Exactly solvable pieces for the spin-3/2 Heisenberg model on the checkerboard lattice, J = (−1, 2/3)

Spins 3/2 sit on the infinite checkerboard lattice (a square lattice with both diagonals in every other square). Its 2D cell has two sites (A1, A2), and A2(1,0) is A2 shifted by (1,0) cells. Each cell's six bonds form two symmetry classes:
class 1, J₁ = −1: A1–A2, A1–A2(1,0), A1–A2(0,1), A1–A2(1,1) (making a connected net)
class 2, J₂ = 2/3: A1–A1(0,1), A2–A2(1,0) (making chains)
H = Σ J Sᵢ·Sⱼ counts each bond once, with ħ = 1. Bound the ground-state energy per site, e.

Let cₖ be the mean of ⟨S·S⟩ over class k. The classes have 2 and 1 bonds per site, so e = −2c₁ + (2/3)c₂. An operator inequality on a small piece, averaged over its symmetry copies, constrains c₁ and c₂ in any state. Minimizing e under such constraints gives a lower bound. A piece's sites are numbered as listed, and a sum of spins shares its letter with its quantum number.

Single bonds allow −15/4 ≤ c₁, c₂ ≤ 9/4, so e ≥ −7, with the optimum c = (9/4, −15/4).

Stars.
(a) On the two-arm star {A1, A1(0,1), A1(0,−1)}, K = S₂+S₃ and T = S₁+K give S₁·K = (1/2)T(T+1) − (1/2)K(K+1) − 15/8, with minimum −6 at (K, T) = (3, 3/2) (next −9/2 at (2, 1/2), then −7/2 at (3, 5/2)). Its two bonds of class 2 give 2c₂ ≥ −6, which the last optimum's −15/2 violates.
By c₁ ≤ 9/4 and (a), e = 2(−c₁) + (1/3)(2c₂) ≥ −9/2 − 2 = −13/2, now at c = (9/4, −3).

Simplices gain nothing, as c = (9/4, −3) still satisfies the one inequality kept for these pieces: 4c₁ + 2c₂ ≥ −15/2, from equal weights on the tetrahedron {A1, A2, A1(0,−1), A2(1,0)}.

Complete multipartite pieces gain nothing, as c = (9/4, −3) still satisfies both inequalities kept for these pieces: 2c₁ + 2c₂ ≥ −12, from equal weights on the square {A1, A2, A1(0,−1), A2(1,0)} (opposite corners first); and 4c₁ ≥ −12, from equal weights on the square {A1, A1(1,0), A2(1,0), A2(1,1)} (opposite corners first).

Pieces with weighted inner bonds.
(b) On the triangle {A1, A2, A2(1,0)}, K = S₂+S₃ and T = S₁+K give −2S₁·K + S₂·S₃ = −T(T+1) + (3/2)K(K+1), with minimum −27/4 at (K, T) = (2, 7/2) and (3, 9/2) (next −23/4 at (1, 5/2), then −15/4 at (0, 3/2)). Its bonds 1–2, 1–3 (class 1) and 2–3 (class 2), counted with their weights, give −4c₁ + c₂ ≥ −27/4, which the last optimum's −12 violates.
(c) On the tetrahedron {A1, A1(0,1), A2(0,1), A2(1,1)}, K = S₁+S₂, L = S₃+S₄ and T = K+L give −4K·L + 3S₃·S₄ + 3S₁·S₂ = −2T(T+1) + (7/2)L(L+1) + (7/2)K(K+1) − 45/2, with minimum −45/2 at (K, L, T) = (0, 0, 0) and (3, 3, 6) (next −41/2 at (1, 1, 2) and (2, 2, 4)). Its bonds 1–3, 1–4, 2–3, 2–4 (class 1) and 1–2, 3–4 (class 2), counted with their weights, give −16c₁ + 6c₂ ≥ −45/2, which the last optimum's −54 violates.
By (b) and (c), e = (1/6)(−4c₁ + c₂) + (1/12)(−16c₁ + 6c₂) ≥ −9/8 − 15/8 = −3, now at c = (9/4, 9/4).

Trial states give upper bounds.
Put all spins up. Then 0 of 4 and 0 of 2 bonds are antiparallel, so c = (9/4, 9/4) and e ≤ −3.
Or isolate the square {A1, A1(1,0), A2(1,0), A2(1,1)}, repeated by (1,1) and (1,−1). Rotation-averaged ground states make all other bonds vanish. On {A1, A1(1,0), A2(1,0), A2(1,1)}, K = S₁+S₂, L = S₃+S₄ and T = K+L give −K·L = −(1/2)T(T+1) + (1/2)L(L+1) + (1/2)K(K+1), with minimum −9 at (K, L, T) = (3, 3, 6). So e ≤ (−9)/4 = −9/4 = −2.25.

Each row keeps the pieces above it, except in the last column. Gaps run from the exact fractions above to the −3 of the collinear state, relative to its magnitude.
pieces added | inequalities kept for these pieces (the strongest for each left side) | e ≥ | gap | e ≥ from these and single bonds
single bonds | 4 | −7.0000 | 133% | −7.0000
stars | 6 | −6.5000 | 117% | −6.5000
simplices | 1 | −6.5000 | 117% | −7.0000
complete multipartite pieces | 2 | −6.5000 | 117% | −7.0000
pieces with weighted inner bonds | 85 | −3.0000 | 0% | −3.0000
Of the inequalities kept in all rows together, 88 aren't printed above, as no bound in the table needs them.

The bounds meet, so e = −3 and the collinear state is an exact ground state. With e ≤ −3, single bonds and the lettered inequalities force c₁ = 9/4; c₂ = 9/4.

Varying J₂ alone needs no new inequality. The bound is then a broken line:
J₂ | optimal c | e ≥
0 to 3/4 | (9/4, 9/4) | −9/2 + (9/4)J₂
3/4 to 2 | (9/32, −3) | −9/16 − 3J₂
From J₂ = 0 to 3/4 the bound equals the energy of the collinear state, which is therefore a ground state there.